Weighted cluster bounds for the attractive Hubbard model on a two-dimensional net with triangles, four-rings and four sites per cell at n = 7/8

Spin-½ electrons move on an infinite two-dimensional lattice with sites A, B, C and D in each cell. Each cell's bonds, with the far end's cell offset in brackets, are of five types:
  α: A–B, A–D, B–C, C–D
  β: A–C
  γ: B–D
  δ: A–C(1,0), A–C(0,1)
  ζ: A–C(1,1)
Coordination numbers are 6 for A and C, and 3 for B and D.

  H = −Σ_bonds t T_ij + Σ_sites U d_i,

with T_ij = Σ_σ (c†_iσ c_jσ + h.c.), n_i = n_i↑ + n_i↓ and d_i = n_i↑ n_i↓. Here t = 1 and U = −3. There are n = 7/8 electrons per site, or 7/2 per cell, and e is the ground-state energy per site. How well do clusters of 2 to 8 sites, and stars, bound e from below?

Bounds are rounded outwards (lower ones down, upper ones up), and levels are rounded down unless marked “about”. Unless stated otherwise, gaps and percentages come from the printed numbers.

Single bonds. Sharing each site's terms equally among its bonds writes H − μ Σ n_i, with μ = −3.8, as a sum of two-site operators h.
  α, 4 per cell (1 = A, 2 = B): h = −T_12 − 0.5 d_1 − d_2 + (19/30) n_1 + (19/15) n_2. With N = 0 to 4 electrons the lowest levels are 0, −0.0990, −0.5612, 2.1 − (1/15)√226 ≥ 1.0977 and 2.3.
  β, 1 per cell (1 = A, 2 = C): h = −T_12 − 0.5(d_1 + d_2) + (19/30)(n_1 + n_2). The levels are 0, −11/30, 61/60 − 0.25√65 ≥ −0.9989, 0.4 and 23/15.
  γ, 1 per cell (1 = B, 2 = D): h = −T_12 − (d_1 + d_2) + (19/15)(n_1 + n_2). The levels are 0, 4/15, 61/30 − 0.5√17 ≥ −0.0283, 1.8 and 46/15.
  δ, 2 per cell (1 = A, 2 = C): the same h as β.
  ζ, 1 per cell (1 = A, 2 = C): the same h as β.
A cell has ⟨Σ n_i⟩ = 3.5, so e ≥ [4 × (−0.5612) − 0.9989 − 0.0283 + 2 × (−0.9989) − 0.9989 − 3.8 × 3.5]/4 ≥ −4.8922.

Stars. Give each site its own terms, with μ = −1.6, and half of each of its bonds. Its neighbours then enter through a single orbital 2, with hopping ½√(Σt²).
  A and C: Σt² = 6 × 1², so h = −√1.5 T_12 − 3 d_1 + 1.6 n_1, with lowest levels 0, 0.8 − 0.1√214 ≥ −0.6629, −1.7153, 0.9 − 0.1√199 ≥ −0.5107 and 0.2 for N = 0 to 4.
  B and D: Σt² = 3 × 1², so h = −√0.75 T_12 − 3 d_1 + 1.6 n_1, with lowest levels 0, 0.8 − 0.1√139 ≥ −0.3790, −1.0436, 0.9 − 0.2√31 ≥ −0.2136 and 0.2 for N = 0 to 4.
So e ≥ [2 × (−1.7153) + 2 × (−1.0436) − 1.6 × 3.5]/4 ≥ −2.7795.

Upper bounds come from trial states. Uncorrelated sites, filled at random so as to minimize just the on-site terms, have energy −1.3125. A BCS state (on-site pair amplitudes up to 0.30) gives e ≤ −2.3463. Separate strips holding 8/9 of the bonds, in matrix-product states of bond dimension 50, give e ≤ −2.3053. A gap is the distance from a lower bound to −2.3463, relative to the energy −1.3125 + 2.3463 = 1.0338 gained over the uncorrelated sites.

Anderson's clusters. Averaging a ground state over the lattice's symmetries keeps its energy and gives equivalent terms equal means. The equivalent sites are A ~ C and B ~ D. So if a cluster operator h has the same total coefficient, for each type of term, as one cell of H − μ Σ n_i, then 4e − 3.5μ = ⟨h⟩, which is at least the lowest level λ of h over all sectors of particle number and Sᶻ. Each bound has its own best μ, and a cluster's means refer to a mixture of the lowest states of h with the right density. Several clusters (I, II, …) may share h, and then their λ add. In equal sharing, each of them counts once for every symmetric copy that it has per cell. The table gives the lower bound on e when each total is shared equally, and when the shares are optimized. Sites are named by position, so B10 is site B of cell (1,0).
row | sites | shape | bonds | largest sector | equal weights | optimized | gap | seconds
(a) | A00 B00 D00; A00 C00 C01; A00 B00 C11 | triangle; path; path | 2α 1γ; 1β 1δ; 1α 1ζ | 9 | −3.9793 | −3.7347 | 134% | 0.2
(b) | A00 B00 C00 D00; A00 A01 C01 C11 | complete graph; 4-ring | 4α 1β 1γ; 1β 2δ 1ζ | 36 | −3.0701 | −2.9291 | 56% | 0.2
(c) | A00 B00 C00 D00; A00 B00 C01 C11 | complete graph; star | 4α 1β 1γ; 1α 1δ 1ζ | 36 | −3.5669 | −3.0232 | 65% | 0.2
(d) | A00 B00 C00 D00 C01; A00 B00 C00 D00 C11 | four triangles, one dangling site; four triangles, one dangling site | 4α 1β 1γ 1δ; 4α 1β 1γ 1ζ | 100 | −3.2975 | −3.0974 | 73% | 0.5
(e) | A00 A01 B01 C01 D01 C11 | four triangles, 4-ring | 4α 1β 1γ 2δ 1ζ | 400 | −2.8594 | −2.8178 | 46% | 0.3
(f) | A00 B00 C00 D00 C01 C11 | four triangles, two dangling sites | 4α 1β 1γ 1δ 1ζ | 400 | −3.0762 | −2.7916 | 43% | 0.5
(g) | A00 B00 A01 B01 C01 D01 C11 | four triangles, 4-ring, one dangling site | 5α 1β 1γ 2δ 1ζ | 1225 | −2.9195 | −2.7736 | 41% | 1
(h) | A00 B00 C00 D00 C01 C10 C11 | four triangles, three dangling sites | 4α 1β 1γ 2δ 1ζ | 1225 | −2.8888 | −2.5937 | 24% | 2
(i) | A00 B00 D00 A01 B01 C01 D01 C11 | five triangles, 4-ring | 6α 1β 2γ 2δ 1ζ | 4900 | −2.8170 | −2.7246 | 37% | 5
(j) | A00 A01 B01 C01 D01 C02 C11 C12 | four triangles, 4-ring, two dangling sites | 4α 1β 1γ 3δ 2ζ | 4900 | −2.8288 | −2.5936 | 24% | 19
With equal weights (d), (f), (g) and (h) each lose to some smaller cluster. Optimized, (f) with 6 sites beats every equal-weight row. At equal size, optimized (f) beats (e), (h) beats (g) and (j) beats (i) despite having fewer bonds.

Number the sites as listed, from 1. Row (a) has bonds α 12 13, γ 23 in I, β 12, δ 13 in II and α 12, ζ 13 in III. Its optimized weights, at μ = −0.75, round to
  h on I = −2.76(T_12 + T_13)/2 − T_23 − 0.66 d_1 − 4.3(d_2 + d_3)/2 − 0.97 n_1 + 0.49(n_2 + n_3)/2.
  h on II = −T_12 − 2 T_13 − 2.76 d_1 + 0.06 d_2 − 1.04 d_3 + 1.36 n_1 − 0.03 n_2 + 0.5 n_3.
  h on III = −1.24 T_12 − T_13 − 2.17 d_1 + 0.57 d_3 − 1.7 d_2 + 1.1 n_1 − 0.46 n_3 + 1.01 n_2.
With 0, 1, 2, … electrons the lowest levels are about 0.00, −2.82, −6.129, −5.53, −6.134, −5.71, −5.92 on I; 0.00, −1.43, −3.662, −3.666, −3.670, −1.48, −0.08 on II; 0.00, −1.12, −2.516, −2.518, −2.518, −0.99, 0.00 on III. The proved minima give e ≥ [−6.1339 − 3.6701 − 2.5181 − 0.75 × 3.5]/4 ≥ −3.7368. A separate certificate, not shown, has less rounded coefficients, and its own minima over all particle numbers give −3.7347.

Row (e) has bonds α 23 25 34 45, β 24, γ 35, δ 14 26, ζ 16. Its optimized weights, at μ = −1.46, round to
  h = −4(T_23 + T_25 + T_34 + T_45)/4 − T_24 − T_35 − 2(T_14 + T_26)/2 − T_16 − 2.91(d_1 + d_6)/2 − 3.09(d_2 + d_4)/2 − 6(d_3 + d_5)/2 + 2.02(n_1 + n_6)/2 + 0.9(n_2 + n_4)/2 + 2.92(n_3 + n_5)/2.
The levels are about 0.00, −2.38, −5.28, −5.36, −6.11, −5.88, −6.161, −4.95, −4.84, −3.72, −3.40, −1.60, −0.32. The proved minimum gives e ≥ [−6.1611 − 1.46 × 3.5]/4 ≥ −2.8178.

Row (f) has bonds α 12 14 23 34, β 13, γ 24, δ 15, ζ 16. Its optimized weights, at μ = −1.17, round to
  h = −3.01(T_12 + T_14)/2 − 0.99(T_23 + T_34)/2 − T_13 − T_24 − 2 T_15 − T_16 − 5.81 d_1 + 0.22 d_3 − 0.43 d_5 + 0.02 d_6 − 6(d_2 + d_4)/2 + 2.45 n_1 − 0.46 n_3 + 0.4 n_5 − 0.05 n_6 + 2.34(n_2 + n_4)/2.
The levels are about 0.00, −2.45, −6.04, −6.52, −7.075, −7.073, −7.073, −7.059, −7.051, −6.51, −6.51, −4.06, −2.64. The proved minimum gives e ≥ [−7.0754 − 1.17 × 3.5]/4 = −2.7926. A separate certificate with less rounded coefficients gives −2.7916.

Row (h) has bonds α 12 14 23 34, β 13, γ 24, δ 15 16, ζ 17. In its certificate, at μ = −1, h is the sum over rows of the coefficient times the average of the operators.
operators | equal share | mean at equal shares (uncertified) | optimized coefficient, rounded
T_ij on α bonds, total −4:
  T_12, T_14 | 1/2 | 0.60 | −2.85
  T_23, T_34 | 1/2 | 1.16 | −1.15
d_i on A and C, total −6:
  d_1 | 1/5 | 0.20 | −6.29
  d_3 | 1/5 | 0.16 | 0.29
  d_5, d_6 | 2/5 | 0.68 | 0
  d_7 | 1/5 | 0.68 | 0
n_i on A and C, total 2:
  n_1 | 1/5 | 0.84 | 2.55
  n_3 | 1/5 | 0.69 | −0.55
  n_5, n_6 | 2/5 | 1.52 | 0
  n_7 | 1/5 | 1.52 | 0
The terms that leave no choice add −T_13 − T_24 − 2(T_15 + T_16)/2 − T_17 − 6(d_2 + d_4)/2 + 2(n_2 + n_4)/2.
The levels are about 0.00, −2.35, −5.74, −6.28, −6.876, −6.876, −6.876, −6.876, −6.876, −6.874, −6.871, −6.62, −6.62, −4.91, −4.00. The proved minimum gives e ≥ [−6.8764 − 1 × 3.5]/4 = −2.5941. A separate certificate with less rounded coefficients gives −2.5937. Equal weights let ⟨n_7⟩ exceed ⟨n_3⟩ by 0.83, and the optimum brings both to about 1.04.

Reweighting (h) gains 0.2951, or 54% of its gap at equal weights. By the unrounded bounds of separate runs, reweighting only d_i gives 54% of that gain, only n_i gives 46% and only T_ij gives 22%. Reweighting all but d_i gives 60%, all but n_i gives 70% and all but T_ij gives 75%.

The gap 0.2474 of (h) splits among the terms of H by the difference of their uncertified means:
term | coefficient per site | mean in the bound | in the best trial state | part of the gap
T_ij on α bonds | −1 | 0.6773 | 0.6936 | −0.0163
T_ij on β bonds | −0.25 | 0.4726 | 0.3446 | 0.0320
T_ij on γ bonds | −0.25 | 1.0700 | 0.9587 | 0.0278
T_ij on δ bonds | −0.5 | 0.9041 | 0.6799 | 0.1121
T_ij on ζ bonds | −0.25 | 0.9041 | 0.6798 | 0.0561
d_i on A and C | −1.5 | 0.3439 | 0.3287 | 0.0228
d_i on B and D | −1.5 | 0.2245 | 0.2160 | 0.0128
These approximate parts add up to 0.2473.

Result: −2.5936 ≤ e ≤ −2.3463, a gap of 24%. The lower bound comes from row (j), by a separate certificate that is not shown.